How heavy must a charge −0.9 be to bind to a one-electron ion of nuclear charge 0.96?

In atomic units and in the continuum, two distinguishable particles around a fixed centre 3 have H = p₁²/2 + p₂²/(2m) − 0.96/r₁₃ − 0.864/r₂₃ + 0.9/r₁₂. Bound m*, the infimum of the masses m for which H has a level below its continuum.

Final and intermediate bounds are rounded outwards (lower ones down, upper ones up), with their coefficients rounded in the safe direction. Gaps come from the printed bounds.

1. Projection. For m ≤ 25/27 the threshold is −0.4608, and states with particle 1 outside e^(−0.96r) have at least −0.1152 − 0.373248m ≥ −0.4608. With P the projector on that orbital, 1/r₁₂ ≥ P/√(r² + 1.81²), where r = r₂₃, by Cauchy–Schwarz and ⟨r₁₃²⟩ = 625/192 ≤ 1.81². So nothing binds unless particle 2 binds in −W, with rW = 0.9(0.96 − u/√(1 + u²)) and u = r/1.81. W is positive only for u < 24/7.

2. Hardy. Nothing binds if r²W ≤ 1/(8m). The slope of u²/√(1 + u²) is u(u² + 2)/(1 + u²)^(3/2), which rises until u = √2 and then stays above 1. The maximum of 0.96u − u²/√(1 + u²) lies at or below u = 0.71, since 0.71·2.5041/1.5041^(3/2) ≥ 0.96. There it equals u²/(1 + u²)^(3/2), which increases up to √2. So it's at most 0.71²/1.5041^(3/2) ≤ 0.274, and m* ≥ 1/(8·0.9·1.81·0.274) ≥ 0.280.

3. Bargmann. Binding needs 2m∫rW₊dr > 1. The integral is 0.9·1.81·[0.96u − √(1 + u²)] between 0 and 24/7, or 1.17288, so m* ≥ 1/(2·1.17288) ≥ 0.426.

4. Glaser, Grosse, Martin and Thirring. Binding needs 6m²∫r³W₊²dr ≥ 1. Here ∫u(0.96 − u/√(1 + u²))₊²du = 0.9608·(24/7)² − 0.96·((24/7)·(25/7) − ln(7)) − ln(25/7) ≤ 0.135, so m* ≥ 1/(0.9·1.81·√(6·0.135)) ≥ 0.682.

5. Binding at m = 1.1. The two atoms now lie at −0.4608 and −0.4105728, and E is the bottom of H's spectrum. Any state's mean energy bounds E from above. Put r₁₂ = x + y, r₁₃ = x + z, r₂₃ = y + z, with volume r₁₂r₁₃r₂₃ dx dy dz. For the weight exp(−αx − βy − γz), let Π = αβγ. In units of 1/Π³, the overlap (the integral of 1) is 2(α + β + γ)(αβ + αγ + βγ) − 4Π, and the integral of 1/r₁₂ is 2α²β² + (α + β + γ)Π. By parts, ψ = e^(−F) has ⟨p²⟩ = ⟨∇²F⟩/2. Between two exponentials with exponents a, b and a′, b′ at a particle, its p² gives (a + b)(a′ + b′) − (ab′ + a′b)(1 − cos θ), with θ the angle there, and the integral of 1 − cos θ₁ is 4α²(β + γ). Take ψ = φ + 2χ/3, with φ = exp(3r₁₂ − 8r₁₃ − 13r₂₃) and χ = exp(r₁₂ − 12r₁₃ − 4r₂₃).
φ² has (α, β, γ) = (10, 20, 42), Π = 8400 and overlap 2·72·1460 − 4·8400 = 176640. 1/r₁₂ gives 2·200² + 604800 = 684800, 1/r₁₃ gives 2·420² + 604800 = 957600 and 1/r₂₃ gives 2·840² + 604800 = 2016000.
Then p₁² gives −3·684800 + 8·957600 = 5606400 and p₂² gives −3·684800 + 13·2016000 = 24153600. The kinetic energy is (1/2)·5606400 + (5/11)·24153600 = 151603200/11 and the net attraction is −0.9·684800 + 0.96·957600 + 0.864·2016000 = 2044800.
φχ has (α, β, γ) = (16, 13, 37), Π = 7696 and overlap 2·66·1281 − 4·7696 = 138308. 1/r₁₂ gives 2·208² + 507936 = 594464, 1/r₁₃ gives 2·592² + 507936 = 1208864 and 1/r₂₃ gives 2·481² + 507936 = 970658. The three 1 − cos θ give 51200, 35828 and 158804.
Then p₁² gives 55·138308 + 44·51200 = 9859740 and p₂² gives 30·138308 + 25·35828 = 5044940. The kinetic energy is (1/2)·9859740 + (5/11)·5044940 = 79453270/11 and the net attraction is −0.9·594464 + 0.96·1208864 + 0.864·970658 = 1464140.352.
χ² has (α, β, γ) = (22, 6, 32), Π = 4224 and overlap 2·60·1028 − 4·4224 = 106464. 1/r₁₂ gives 2·132² + 253440 = 288288, 1/r₁₃ gives 2·704² + 253440 = 1244672 and 1/r₂₃ gives 2·192² + 253440 = 327168.
Then p₁² gives −288288 + 12·1244672 = 14647776 and p₂² gives −288288 + 4·327168 = 1020384. The kinetic energy is (1/2)·14647776 + (5/11)·1020384 = 85664688/11 and the net attraction is −0.9·288288 + 0.96·1244672 + 0.864·327168 = 1218099.072.
Relative to φ², the other two have the weights (4/3)·(525/481)³ ≈ 1.733730 and (4/9)·(175/88)³ ≈ 3.495293. The sums are about 788552 for the norm, 53525200 for the kinetic energy and 8840840 for the attraction.
Multiplying the exponents by λ gives ⟨H⟩ ≤ 67.8779λ² − 11.2114λ. At λ ≈ 0.08259, E ≤ −11.2114²/(4·67.8779) ≤ −0.46294. That is below −0.4608.

Result: 0.682 ≤ m* ≤ 1.1. Relative to the mass at which the two atoms are degenerate, 100/81, the gaps are 66.4% (Hardy), 54.6% (Bargmann) and 33.9% (squared potential).

Second case. Two distinguishable particles around a fixed centre 3 have H = p₁²/2 + p₂²/(2m) − 0.96/r₁₃ − 0.96/r₂₃ + 1/r₁₂.

1. Projection. For m ≤ 3/4 the threshold is −0.4608, and states with particle 1 outside e^(−0.96r) have at least −0.1152 − 0.4608m ≥ −0.4608. With P the projector on that orbital, 1/r₁₂ ≥ P/√(r² + 1.81²), where r = r₂₃, by Cauchy–Schwarz and ⟨r₁₃²⟩ = 625/192 ≤ 1.81². So nothing binds unless particle 2 binds in −W, with rW = (0.96 − u/√(1 + u²)) and u = r/1.81. W is positive only for u < 24/7.

2. Hardy. Nothing binds if r²W ≤ 1/(8m). The maximum of 0.96u − u²/√(1 + u²) lies at or below u = 0.71, since 0.71·2.5041/1.5041^(3/2) ≥ 0.96. There it equals u²/(1 + u²)^(3/2), which increases up to √2. So it's at most 0.71²/1.5041^(3/2) ≤ 0.274, and m* ≥ 1/(8·1.81·0.274) ≥ 0.252.

3. Bargmann. Binding needs 2m∫rW₊dr > 1. The integral is 1.81·[0.96u − √(1 + u²)] between 0 and 24/7, or 1.3032, so m* ≥ 1/(2·1.3032) = 625/1629 ≥ 0.383.

4. Glaser, Grosse, Martin and Thirring. Binding needs 6m²∫r³W₊²dr ≥ 1. Here ∫u(0.96 − u/√(1 + u²))₊²du = 0.9608·(24/7)² − 0.96·((24/7)·(25/7) − ln(7)) − ln(25/7) ≤ 0.135, so m* ≥ 1/(1.81·√(6·0.135)) = 1000/1629 ≥ 0.613.

5. Binding at m = 0.95. The two atoms now lie at −0.4608 and −0.43776, and E is the bottom of H's spectrum. Take ψ = φ + 2χ/3, with φ = exp(2r₁₂ − 6r₁₃ − 10r₂₃) and χ = exp(r₁₂ − 10r₁₃ − 3r₂₃).
φ² has (α, β, γ) = (8, 16, 32), Π = 4096 and overlap 2·56·896 − 4·4096 = 83968. 1/r₁₂ gives 2·128² + 229376 = 262144, 1/r₁₃ gives 2·256² + 229376 = 360448 and 1/r₂₃ gives 2·512² + 229376 = 753664.
Then p₁² gives −2·262144 + 6·360448 = 1638400 and p₂² gives −2·262144 + 10·753664 = 7012352. The kinetic energy is (1/2)·1638400 + (10/19)·7012352 = 85688320/19 and the net attraction is −262144 + 0.96·360448 + 0.96·753664 = 807403.52.
φχ has (α, β, γ) = (13, 10, 29), Π = 3770 and overlap 2·52·797 − 4·3770 = 67808. 1/r₁₂ gives 2·130² + 196040 = 229840, 1/r₁₃ gives 2·377² + 196040 = 480298 and 1/r₂₃ gives 2·290² + 196040 = 364240. The three 1 − cos θ give 26364, 16800 and 77372.
Then p₁² gives 36·67808 + 26·26364 = 3126552 and p₂² gives 16·67808 + 16·16800 = 1353728. The kinetic energy is (1/2)·3126552 + (10/19)·1353728 = 43239524/19 and the net attraction is −229840 + 0.96·480298 + 0.96·364240 = 580916.48.
χ² has (α, β, γ) = (18, 4, 26), Π = 1872 and overlap 2·48·644 − 4·1872 = 54336. 1/r₁₂ gives 2·72² + 89856 = 100224, 1/r₁₃ gives 2·468² + 89856 = 527904 and 1/r₂₃ gives 2·104² + 89856 = 111488.
Then p₁² gives −100224 + 10·527904 = 5178816 and p₂² gives −100224 + 3·111488 = 234240. The kinetic energy is (1/2)·5178816 + (10/19)·234240 = 51541152/19 and the net attraction is −100224 + 0.96·527904 + 0.96·111488 = 513592.32.
Relative to φ², the other two have the weights (4/3)·(2048/1885)³ ≈ 1.709994 and (4/9)·(256/117)³ ≈ 4.655644. The sums are about 452888.3 for the norm, 21030780 for the kinetic energy and 4191870 for the attraction.
Multiplying the exponents by λ gives ⟨H⟩ ≤ 46.4371λ² − 9.25585λ. At λ ≈ 0.09966, E ≤ −9.25585²/(4·46.4371) ≤ −0.46121. That is below −0.4608.

Result: 0.613 ≤ m* ≤ 0.95. Relative to the mass at which the two atoms are degenerate, 1, the gaps are 69.8% (Hardy), 56.7% (Bargmann) and 33.7% (squared potential).